Classical spins with off-diagonal terms on the honeycomb lattice, with J₁, Γ₁ and J₂

The infinite honeycomb lattice consists of the integer points (x, y) with x − y not divisible by 3, with metric R² = x² + xy + y². Each site has a classical unit vector S in three dimensions, and each pair of class 1 has the energy J₁ S·S′ − Γ₁ n_αn_β(S_αS′_β + S_βS′_α) and each pair of class 2 has the energy J₂ S·S′. For the separation (x, y) from S to S′, n is the shortest integer vector along (x + y, −x, −y), and α, β are the axes on which n is not zero.

class | R² | example | pairs per site
1 | 1 | (1,0) to (0,1) | 3/2
2 | 3 | (2,0) to (0,1) | 3

Bound the ground-state energy per site, E₀, for (J₁, Γ₁, J₂) = (1, −1, 3), (−3, 3, 2), (−4, −6, −3) and (−1, 5, 1).

Lower bounds given as decimals are rounded down. Gaps come from the printed bounds.

The Luttinger–Tisza method relaxes |S| = 1 on every site to ⟨|S|²⟩ = 1 on average. The energy is then a quadratic form in Fourier modes, so E₀ ≥ min λ(k), where λ is the lowest eigenvalue of Λ = ½ Σ M e^(ik·r), summed over the separations r from one sublattice to another, with M the matrix of a bond S·MS′. Here k·r = ux + vy, and the sublattices are those of (0,1) and (1,0). The nonzero upper entries are
Λ(1x,1x) = Λ(1y,1y) = Λ(1z,1z) = Λ(2x,2x) = Λ(2y,2y) = Λ(2z,2z) = J₂(cos(2u−v) + cos(u+v) + cos(u−2v))
Λ(1x,2x) = Λ(1y,2y) = Λ(1z,2z) = (1/2)J₁(e^(i(u−v)) + e^(iv) + e^(−iu))
Λ(1x,2y) = Λ(1y,2x) = (1/2)Γ₁ e^(−iu)
Λ(1x,2z) = Λ(1z,2x) = (1/2)Γ₁ e^(iv)
Λ(1y,2z) = Λ(1z,2y) = (1/2)Γ₁ e^(i(u−v))

Symmetric points of the zone, with some exact eigenvalues, are:
k₁ = (0°, 0°): (6J₂ − 3J₁ − 2Γ₁)/2, (Γ₁ + 6J₂ − 3J₁)/2 (×2), (3J₁ − Γ₁ + 6J₂)/2 (×2), (3J₁ + 2Γ₁ + 6J₂)/2
k₂ = (120°, 0°): (−2Γ₁ − 3J₂)/2, (−Γ₁ − 3J₂)/2 (×2), (Γ₁ − 3J₂)/2 (×2), (2Γ₁ − 3J₂)/2
k₃ = (120°, 60°): (−J₁ − Γ₁ − 2J₂)/2 (×2), (J₁ − 2Γ₁ − 2J₂)/2, (2Γ₁ − J₁ − 2J₂)/2, (J₁ + Γ₁ − 2J₂)/2 (×2)

For (1, −1, 3), the largest singular value of M is 2 in class 1 and 3 in class 2, so term by term E₀ ≥ −(3/2)·2 − 3·3 = −12.
In floating point, λ = 7, −11/2, −9/2 at the symmetric points. The least found is −11/2, at k₂. A grid of N steps along each reciprocal period misses at most B(2π/N)²/8, where B sums bounds on Λ's second derivatives in those phases. With B = 119/9, the grids N = 8, 64, 8192 (refined only where needed, in interval arithmetic) have the least λ = −5.3608, −5.4972, −5.5000, and so prove E₀ ≥ −6.39, −5.514, −5.5001, in 0.4 s.
Coplanar spins with periods (3,0), (0,3), pointing along [−1,1,0] at (1,0); [−1,0,1] at (0,1); [1,−1,0] at (2,0); [1,0,−1] at (0,2); [0,−1,1] at (2,1); [0,1,−1] at (1,2), have energies per site, coupling by coupling, of (0, −1, −9/2) and E = −11/2. So −5.5001 ≤ E₀ ≤ −11/2. Relative to the size of the upper bound, the gaps were 118% (terms) and 0.0018% (Luttinger–Tisza, all from the grid and rounding).

For (−3, 3, 2), the largest singular value of M is 6 in class 1 and 2 in class 2, so term by term E₀ ≥ −(3/2)·6 − 3·2 = −15.
Here λ = 0, −6, −13/2 at the symmetric points. The least found is −13/2, at k₃. With B = 35/3, the grids N = 8, 64, 8192 each have the least λ = −13/2, and so prove E₀ ≥ −7.40, −6.515, −6.5001, in 0.2 s.
Collinear spins with periods (1,1), (3,−3), pointing along [−1,1,1] at (1,0), (2,0); [1,−1,−1] at (0,1), (0,2), have energies (−3/2, −3, −2) and E = −13/2. So −6.5001 ≤ E₀ ≤ −13/2. The gaps were 131% (terms) and 0.0015% (Luttinger–Tisza, all from the grid and rounding).

For (−4, −6, −3), the largest singular value of M is 10 in class 1 and 3 in class 2, so term by term E₀ ≥ −(3/2)·10 − 3·3 = −24.
Here λ = −21, −3/2, −2 at the symmetric points. The least found is −21, at k₁. With B = 18, the grids N = 8, 64, 8192 each have the least λ = −21, and so prove E₀ ≥ −22.4, −21.022, −21.0001.
Parallel spins along (1,1,1) have energies (−6, −6, −9) and E = −21. So −21.0001 ≤ E₀ ≤ −21. The gaps were 14% (terms) and 0.00048% (Luttinger–Tisza, all from the grid and rounding).

For (−1, 5, 1), the largest singular value of M is 6 in class 1 and 1 in class 2, so term by term E₀ ≥ −(3/2)·6 − 3·1 = −12.
Here λ = −1, −13/2, −13/2 at the symmetric points. The least found is −6.5012, at k = (78.7°, −41.3°). With B = 67/9, the grids N = 8, 64, 8192 have the least λ = −13/2, −6.50114, −6.50117, and so prove E₀ ≥ −7.08, −6.5102, −6.5012, in 0.5 s.
Collinear spins with periods (1,1), (3,−3), pointing along [1,−1,−1] at (1,0), (2,0); [−1,1,1] at (0,1), (0,2), have energies (−1/2, −5, −1) and E = −13/2. So −6.5012 ≤ E₀ ≤ −13/2. The gaps were 85% (terms) and 0.018% (Luttinger–Tisza).